Squares of differential operators for a quartic dispersion

(a) On the line, with p = −i d/dx, let H = p⁴ + 3px²p + (1/2)p² + 4x⁴ − 6x². Enclose E₀, the infimum of ⟨H⟩.
(b) As in (a), with H = p⁴ + 3px²p + 2p² + 4x⁴ − 6x².
(c) As in (a), with H = p⁴ + 3px²p + 6p² + 4x⁴ − 6x².

Bounds are rounded outwards (lower ones down, upper ones up). Gaps and percentages come from the rounded numbers as printed.

(a) H is real, so take ψ real. Products are reduced by parts: ∫fψψ′ = −½∫f′ψ², ∫fψ′ψ″ = −½∫f′ψ′² and ∫fψψ″ = ∫(½f″ψ² − fψ′²).

The squares
  ‖ψ″ − (3/2)x²ψ + (3/2)ψ‖² = ⟨p⁴ + 3px²p − 3p² + (9/4)x⁴ − (9/2)x² − 3/4⟩
  (7/4)‖x²ψ − (6/7)ψ‖² = ⟨(7/4)x⁴ − 3x² + 9/7⟩
  (7/2)‖ψ′ + (9/14)xψ‖² = ⟨(7/2)p² + (81/56)x² − 9/4⟩
  (3/56)‖xψ‖² = ⟨(3/56)x²⟩
add up to ⟨H − 12/7⟩, so E₀ ≥ 12/7 > 1.714.

The state e^(−3x²/5) has ⟨p⁴⟩ = 27/25, ⟨px²p⟩ = 3/4, ⟨p²⟩ = 3/5, ⟨x⁴⟩ = 25/48 and ⟨x²⟩ = 5/12, so E₀ ≤ 27/25 + 9/4 + 3/10 + 25/12 − 5/2 = 241/75 < 3.214.

So 1.714 ≤ E₀ ≤ 3.214, a gap of 38% of the height above the least value of H's Weyl symbol (3.91). Numerically (uncertified) E₀ ≈ 3.1598. On the same scale the lower bound misses it by 37%, and the upper by 1.4%.

(b) The squares
  ‖ψ″ − (3/2)x²ψ + (7/4)ψ‖² = ⟨p⁴ + 3px²p − (7/2)p² + (9/4)x⁴ − (21/4)x² + 1/16⟩
  (7/4)‖x²ψ − (11/14)ψ‖² = ⟨(7/4)x⁴ − (11/4)x² + 121/112⟩
  (11/2)‖ψ′ + (13/22)xψ‖² = ⟨(11/2)p² + (169/88)x² − 13/4⟩
  (7/88)‖xψ‖² = ⟨(7/88)x²⟩
add up to ⟨H − 59/28⟩, so E₀ ≥ 59/28 > 2.10.

The state e^(−x²/2) has ⟨p⁴⟩ = 3/4, ⟨px²p⟩ = 3/4, ⟨p²⟩ = 1/2, ⟨x⁴⟩ = 3/4 and ⟨x²⟩ = 1/2, so E₀ ≤ 3/4 + 9/4 + 1 + 3 − 3 = 4.

So 2.10 ≤ E₀ ≤ 4.00, a gap of 40% of the height above the least value of H's Weyl symbol (4.71). Numerically (uncertified) E₀ ≈ 3.957. On the same scale the lower bound misses it by 39%, and the upper by 0.91%.

(c) The squares
  ‖ψ″ − (3/2)x²ψ + (7/4)ψ‖² = ⟨p⁴ + 3px²p − (7/2)p² + (9/4)x⁴ − (21/4)x² + 1/16⟩
  (7/4)‖x²ψ − (13/14)ψ‖² = ⟨(7/4)x⁴ − (13/4)x² + 169/112⟩
  (19/2)‖ψ′ + (1/2)xψ‖² = ⟨(19/2)p² + (19/8)x² − 19/4⟩
  (1/8)‖xψ‖² = ⟨(1/8)x²⟩
add up to ⟨H − 89/28⟩, so E₀ ≥ 89/28 > 3.178.

Mixing xψ′ into the squares does better:
  ‖ψ″ + 2x²ψ + (13/5)xψ′ + (3/5)ψ‖² = ⟨p⁴ + (69/25)px²p − (19/5)p² + 4x⁴ − (66/5)x² + 14/5⟩
  (6/25)‖xψ′ + (1/6)ψ‖² = ⟨(6/25)px²p − 1/30⟩
  (49/5)‖ψ′ + (6/7)xψ‖² = ⟨(49/5)p² + (36/5)x² − 42/5⟩
These add up to ⟨H − 169/30⟩, so E₀ ≥ 169/30 > 5.633.

The state e^(−x²/2) has ⟨p⁴⟩ = 3/4, ⟨px²p⟩ = 3/4, ⟨p²⟩ = 1/2, ⟨x⁴⟩ = 3/4 and ⟨x²⟩ = 1/2, so E₀ ≤ 3/4 + 9/4 + 3 + 3 − 3 = 6.

The state (1 + x²/3)e^(−2x²/3) has ⟨p⁴⟩ = 140/249, ⟨px²p⟩ = 273/332, ⟨p²⟩ = 110/249, ⟨x⁴⟩ = 4833/5312 and ⟨x²⟩ = 381/664, so E₀ ≤ 140/249 + 819/332 + 220/83 + 4833/1328 − 1143/332 = 23411/3984 < 5.877.

So 5.633 ≤ E₀ ≤ 5.877, a gap of 3.7% of the height above the least value of H's Weyl symbol (6.61). Numerically (uncertified) E₀ ≈ 5.8626. On the same scale the lower bounds 3.178 and 5.633 miss it by 41% and 3.5%, and the upper bounds 6.000 and 5.877 by 2.1% and 0.22%.